Relaxation rate of a facilitated spin chain with additive rates

In equilibrium the sites of an infinite chain independently hold 0 or 1, with probabilities 1/3 and 2/3. Site i is redrawn at a rate equal to the number of the sets {i − 1, i + 3} and {i + 1, i + 2} that hold only 1's. Bound the generator's gap Δ.

All bounds are rounded outwards (lower ones down, upper ones up). The percentage width comes from the printed bounds, as does the percentage after “at least”, which is rounded down.

Minus the generator is H = Σhᵢ, where hᵢ = g(1 − average over site i), and the rate g depends on the context, which is written with a dot for that site. A site with 111 on its right is always mobile, so that string can spread to free any site, and only constants are invariant.

On 2 free sites (in parentheses) between fixed ones, the nonzero blocks of H are
0(00,01,10,11)110 (and 1 more with this spectrum): [[2,−2,0,0], [−1,3,0,−2], [0,0,2,−2], [0,−1,−1,2]]/3, characteristic polynomial x(x − 1)(3x² − 6x + 2), eigenvalues 0, (3 − √3)/3, 1, (3 + √3)/3
0(00,01,10,11)111: [[2,−2,0,0], [−1,3,0,−2], [0,0,4,−4], [0,−1,−2,3]]/3, characteristic polynomial x(3x − 4)(3x² − 8x + 3), eigenvalues 0, (4 − √7)/3, 4/3, (4 + √7)/3
0(01,11)100 (and 6 more with this spectrum): [[2,−2], [−1,1]]/3, eigenvalues 0, 1
0(01,10,11)101 (and 1 more with this spectrum): [[2,0,−2], [0,2,−2], [−1,−1,2]]/3, eigenvalues 0, 2/3, 4/3
1(00,01,10,11)110: [[4,−2,−2,0], [−1,5,0,−4], [−1,0,3,−2], [0,−2,−1,3]]/3, characteristic polynomial x(x − 1)(3x² − 12x + 11), eigenvalues 0, 1, (6 − √3)/3, (6 + √3)/3
1(00,01,10,11)111: [[4,−2,−2,0], [−1,5,0,−4], [−1,0,5,−4], [0,−2,−2,4]]/3, eigenvalues 0, 4/3, 5/3, 3

On 3 free sites, the slowest blocks of H are
0(000,001,010,011,100,101,110,111)110: [[2,−2,0,0,0,0,0,0], [−1,3,0,−2,0,0,0,0], [0,0,2,−2,0,0,0,0], [0,−1,−1,4,0,0,0,−2], [0,0,0,0,4,−2,−2,0], [0,0,0,0,−1,5,0,−4], [0,0,0,0,−1,0,3,−2], [0,0,0,−1,0,−2,−1,4]]/3, characteristic polynomial x(x − 1)(81x⁶ − 648x⁵ + 1989x⁴ − 2958x³ + 2196x² − 744x + 88), eigenvalues 0, 0.252, 0.486, 1, 1.19, …
0(000,001,010,011,100,101,110,111)111: [[2,−2,0,0,0,0,0,0], [−1,3,0,−2,0,0,0,0], [0,0,4,−4,0,0,0,0], [0,−1,−2,5,0,0,0,−2], [0,0,0,0,4,−2,−2,0], [0,0,0,0,−1,5,0,−4], [0,0,0,0,−1,0,5,−4], [0,0,0,−1,0,−2,−2,5]]/3, characteristic polynomial x(3x − 4)(3x − 5)(81x⁵ − 648x⁴ + 1818x³ − 2136x² + 997x − 144), eigenvalues 0, 0.260, 0.602, 4/3, 1.40, …
0(001,010,011,101,110,111)101: [[2,0,−2,0,0,0], [0,2,−2,0,0,0], [−1,−1,4,0,0,−2], [0,0,0,2,0,−2], [0,0,0,0,2,−2], [0,0,−1,−1,−1,3]]/3, eigenvalues 0, 1/3, 2/3 (×2), 4/3, 2

Upper bounds. A test function Σₓe^(ikx)uₓ gives Δ ≤ f/S, its Dirichlet form over its variance, per site. Below, [w] is 1 where the string w occurs and 0 elsewhere. For u = [000000] at k = 0, f sums probability × rate × |change|² over one direction of each move that contributes: 00000(1→0)11 8/6561 × 1/3 × 1. S is the Fourier sum of the covariances at all distances, and both come from unrounded values. The best few distinct bounds from each length of string, with k the best multiple of π/2 or π/3 for each u:
u | mean | covariance at distance 0, 1, … | k | S | f | Δ ≤
[0] | 1/3 | 2/9 | 0 | 2/9 | 16/81 | 8/9
[00] | 1/9 | 8/81, 2/81 | 0 | 4/27 | 16/243 | 4/9
[01] | 2/9 | 14/81, −4/81 | π | 22/81 | 64/243 | 32/33
[000] | 1/27 | 26/729, 8/729, 2/729 | 0 | 46/729 | 16/729 | 8/23
[001] | 2/27 | 50/729, −4/729, −4/729 | π/3 | 50/729 | 40/729 | 4/5
[0000] | 1/81 | 80/6561, 26/6561, 8/6561, 2/6561 | 0 | 152/6561 | 8/2187 | 3/19
[00000] | 1/243 | 242/59049, 80/59049, 26/59049, 8/59049, … | 0 | 158/19683 | 8/6561 | 12/79
[000000] | 1/729 | 0.00137, 0.000455, 80/531441, 26/531441, … | 0 | 1444/531441 | 8/19683 | 54/361
Optimizing u on 2, 3, 7, 9 sites (2, 4, 64, 256 parameters, 0.4 s) gives Δ ≤ 4/9, 0.324, 0.0995, 0.0889 at k = 0.

Lower bounds. Let εₘ be the least nonzero level of m consecutive terms with the worst fixed boundary. Terms more than 3 apart commute, so their products are ≥ 0, and ‖h‖ ≤ 2. Squaring the block and adding its translates, as Knabe did, then gives Δ ≥ (mεₘ − 3² × 2)/(m − 3), which no length below makes positive. More flexibly, a semidefinite program makes Σᵢⱼhᵢhⱼ/(m − |i − j|) − γΣhᵢ/m + Y⊗1 − 1⊗Y ≥ 0 on the block, where Y acts on the excited states of m − 1 terms, within each class of strings that they connect. Over all translates Y cancels and only distant products are missing, so H² ≥ γH and Δ ≥ γ.
m | largest matrix | εₘ ≥ | that boundary | unknowns in Y | γ | seconds
4 | 16 | 0.1767 | 0…110 | 209 | fails (≈ −0.086) | 0.1
5 | 32 | 0.1405 | 0…110 | 928 | fails (≈ −0.0085) | 0.5
6 | 64 | 0.1208 | 0…110 | 3907 | 0.0516 | 16
7 | 128 | 0.1085 | 0…110 | – | not run | 0.1
8 | 256 | 0.1000 | 0…110 | – | not run | 0.4

What mattered at m = 6. Each version of that inequality is limited by a worst block state (uncertified), whose products at distance 0, 1, … add up to about the best γ, in units of its energy. With Y = 0 it has 22, 15, 32, 9, 10, 12% of its energy on successive terms, whereas Y forces equal shares.
version | % of its energy in the leading contexts | products by distance | γ
Y = 0 | 0·111: 45, 1·111: 17, 1·011: 14, 0·110: 11, the rest: 13 | 1.169, −0.254, −0.679, −0.478, 0.019, 0.014 | none
no products beyond distance 3 | 0·111: 46, 0·110: 14, 1·011: 11, 1·001: 11, the rest: 18 | 1.079, −0.295, −0.465, −0.339 | none
full | 0·111: 67, 0·110: 17, 1·011: 4, 1·001: 4, the rest: 8 | 1.0356, −0.5512, −0.3719, −0.0774, 0.0066, 0.0101 | 0.0516

So 0.0516 ≤ Δ ≤ 0.0889, a width of 42% of the upper bound. The level ε₈ exceeds Δ by at least 12%.